Delsarte–Yudin and Cohn–Woo three-point bounds for 37 particles on the sphere S⁴ with the softened repulsion 1/(r² + 0.3)²

N = 37 classical particles lie on the unit sphere in ℝ⁵, and r is the chord between two. The energy E sums 1/(r² + 0.3)² over all 666 pairs, and E₀ is its minimum.

Bounds are rounded outwards (lower ones down, upper ones up). The percentages that pairs and triples leave or close come from the printed bounds, and shares of the slack are rounded so that they add up.

With t = x·y = 1 − r²/2, a pair has f(t) = 1/(2.3 − 2t)². The zonal polynomials of S⁴ are P₁ = t, P₂ = (5t² − 1)/4, P₃ = (7t³ − 3t)/4, P₄ = (21t⁴ − 14t² + 1)/8, P₅ = (33t⁵ − 30t³ + 5t)/8, P₆ = (429t⁶ − 495t⁴ + 135t² − 5)/64, … By the addition theorem, each structure factor S_k = 1 + (2/37) Σ_pairs P_k(t) is a sum of squares. For h = Σ c_k P_k,
E = 684.5 c₀ − 18.5 h(1) + Σ_pairs (f − h) + 18.5 Σ_(k≥1) c_k S_k,
so E₀ ≥ 684.5 c₀ − 18.5 h(1) if h ≤ f and c₁, c₂, … ≥ 0.

Where should h touch f? The uniform moments are ⟨t^j⟩ = 0, 1/5, 0, 3/35, 0, 1/21, … If S₁ to S_m vanished, a particle's 36 partners would have Σ t^j = 37⟨t^j⟩ − 1 = −1, 32/5, −1, 76/35, −1, 16/21, … up to j = m. Rule m, the Gauss or Radau quadrature for these sums, puts w partners at each root t of a polynomial. As f's derivatives are nonnegative, its Hermite interpolant there is an h ≤ f. Each has c_k ≥ 0, and proves E₀ ≥ 18.5 Σ w f. The last column is the rule's own 1 + Σ w P_(m+1)(t), which no real configuration can make negative. All entries are calculated from the unrounded t and w.
m | polynomial | t (w) | f(t) | lower bound | S_(m+1)
1 | 36t + 1 | −1/36 (36) | 0.1802 | 120.0 | −8.0
2 | (t + 1)(175t − 27) | −1 (5.68), 0.154 (30.32) | 0.05408, 0.2522 | 147.1 | −8.0
3 | 155t² + 20t − 27 | −0.487 (16.43), 0.358 (19.57) | 0.09331, 0.3984 | 172.56 | −2.4
4 | (t + 1)(189t² − 14t − 27) | −1 (1.43), −0.343 (18.41), 0.417 (16.17) | 0.05408, 0.1122, 0.4651 | 178.71 | −1.3
5 | 119t³ + 70t² − 31t − 10 | −0.784 (4.14), −0.244 (17.2), 0.440 (14.66) | 0.06685, 0.1287, 0.4952 | 180.36 | 2.1
At m = 6, the rule has a root outside (−1, 1). Rule 5 has S₇ = 3.3, S₈ = −0.34, S₉ = −0.27, S₁₀ = 1.6, S₁₁ = 1.1. Imposing S_k ≥ 0 up to k = 20 gives 180.46.

For an explicit h of degree 5, round the nodes to −0.8, −0.8, −0.2, −0.2, 0.4, 0.4 (doubled where h is tangent). Calculated unrounded and shown to 5 decimals, f's divided differences are
order 0: 0.06575, 0.06575, 0.13717, 0.13717, 0.44444, 0.44444
order 1: 0.06743, 0.11905, 0.20322, 0.51212, 1.18519
order 2: 0.08602, 0.14029, 0.51483, 1.12178
order 3: 0.09044, 0.31211, 1.01159
order 4: 0.18472, 0.5829
order 5: 0.33181
h = 0.06575 + 0.06743(t + 0.8) + 0.08602(t + 0.8)² + 0.09044(t + 0.8)²(t + 0.2) + 0.18472(t + 0.8)²(t + 0.2)² + 0.33181(t + 0.8)²(t + 0.2)²(t − 0.4)
= 0.18766 + 0.31703t + 0.42364t² + 0.63243t³ + 0.71562t⁴ + 0.33181t⁵
= 0.33372 + 0.66708 P₁ + 0.72058 P₂ + 0.53376 P₃ + 0.27262 P₄ + 0.08044 P₅.
Here f − h = (t + 0.8)²(t + 0.2)²(t − 0.4)² f⁽⁶⁾(ξ)/720 ≥ 0, h(1) = 2.6082 and E₀ ≥ 180.1.

Could real particles follow rule 5? Call its shells A, B, C. The polynomials ℓ_a = Σ ℓ_ak P_k that are 1 on shell a and 0 on the others are 0.1405 − 0.2961 P₁ + 1.2113 P₂, 0.3916 − 0.9331 P₁ − 2.1682 P₂, 0.4679 + 1.2293 P₁ + 0.9569 P₂. Sums of their products would be uniform averages, so a pair in shell c, at t, would carry 37 Σ ℓ_ak ℓ_bk P_k(t)/n_k − ℓ_a(1)δ_bc − ℓ_b(1)δ_ac triangles with the other sides a and b, where n_k = 1, 5, 14 counts harmonics. The table uses the unrounded t and ℓ, and takes each triangle on one of its sides.
ab on c | Gram determinant | count
AA on A | −1.806 | 0.119
AB on A | −0.588 | −0.452
AC on A | 0.118 | 3.476
BB on A | 0.173 | 7.059
BC on A | 0.301 | 10.593
CC on A | −0.304 | 0.589
BB on B | 0.792 | 7.34
BC on B | 0.74 | 7.159
CC on B | 0.46 | 4.948
CC on C | 0.59 | 7.686
The count is negative for AB on A. The count is positive, although a negative determinant forbids the triangle, for AA on A and CC on A.

For three distinct particles x, y, z let u = x·y, v = x·z, p = y·z − uv and q = (1 − u²)(1 − v²). The zonal polynomials of the azimuths about x become Q₀ = 1, Q₁ = p, Q₂ = (4p² − q)/3, Q₃ = 2p³ − pq, Q₄ = (16p⁴ − 12p²q + q²)/5, Q₅ = (16p⁵ − 16p³q + 3pq²)/3, … Averaged over triples, M_k[i, j] = 35⟨u^i v^j Q_k⟩ + ⟨u^(i+j) (1 − u²)^k⟩ is positive semidefinite, by the same addition theorem, and the Gram determinant requires q ≥ p². A semidefinite program adds this up to total degree D, and interval arithmetic verifies its bound.
D | moments | nearest shells t (w) with w > 0.06, uncertified | lower bound | seconds
10 | 66 | …, −0.87 (2), −0.51 (6.1), −0.18 (13.6), 0.44 (14.1), 0.57 (0.1) | 180.63 | 0.9
12 | 101 | …, −0.55 (5), −0.21 (14), 0.11 (1.1), 0.44 (13.7), 0.57 (0.3) | 180.819 | 0.9
14 | 146 | …, −0.57 (3.9), −0.34 (6.4), −0.14 (9.6), 0.34 (2.6), 0.46 (11.8) | 180.913 | 2.7
16 | 203 | …, −0.47 (6.5), −0.2 (9.1), −0.04 (3.7), 0.42 (8.3), 0.48 (5.7) | 181.029 | 28

The best of 1000 numerical descents has, numerically, 19 kinds of site, with t from −0.996 to 0.584. Its verified energy gives 181.029 ≤ E₀ ≤ 181.794. Random positions average 265.23, so the correlation energy (the amount that the upper bound saves) is 83.44. Pairs alone leave 1.6% of the correlation energy. Triples close 12.7% of that at D = 10, 26.9% at D = 12, 34.0% at D = 14 and 42.7% at D = 16, leaving 0.92%.

At D = 12 the gain over pairs (uncertified) falls to 84% without M₀, 8% without M₁, 44% without M₂ and 70% without M₃. It stays above 95% without any one of q ≥ p², M₄ and M₅. These tests don't cover the other constraints. At D = 16, S₁ to S₉ are 0, 0.0012, 0, 0.0031, 0.094, 2.4, 2.1, 0.62, 0.20 in the relaxed optimum (where 0 means under 10⁻⁴) and 2.4×10⁻⁶, 0.0026, 0.0021, 0.013, 0.17, 2.5, 1.7, 0.57, 0.50 in the trial. On the trial, the certificate's slack comes from penalized triangles (33%), M₄ (16%), M₂ (15%), M₃ (14%), M₅ (10%), M₁ (9%) and smaller terms (3%). No pair's slack can exceed the gap, so interval bounds on it show that a ground state has every r ≥ 0.14.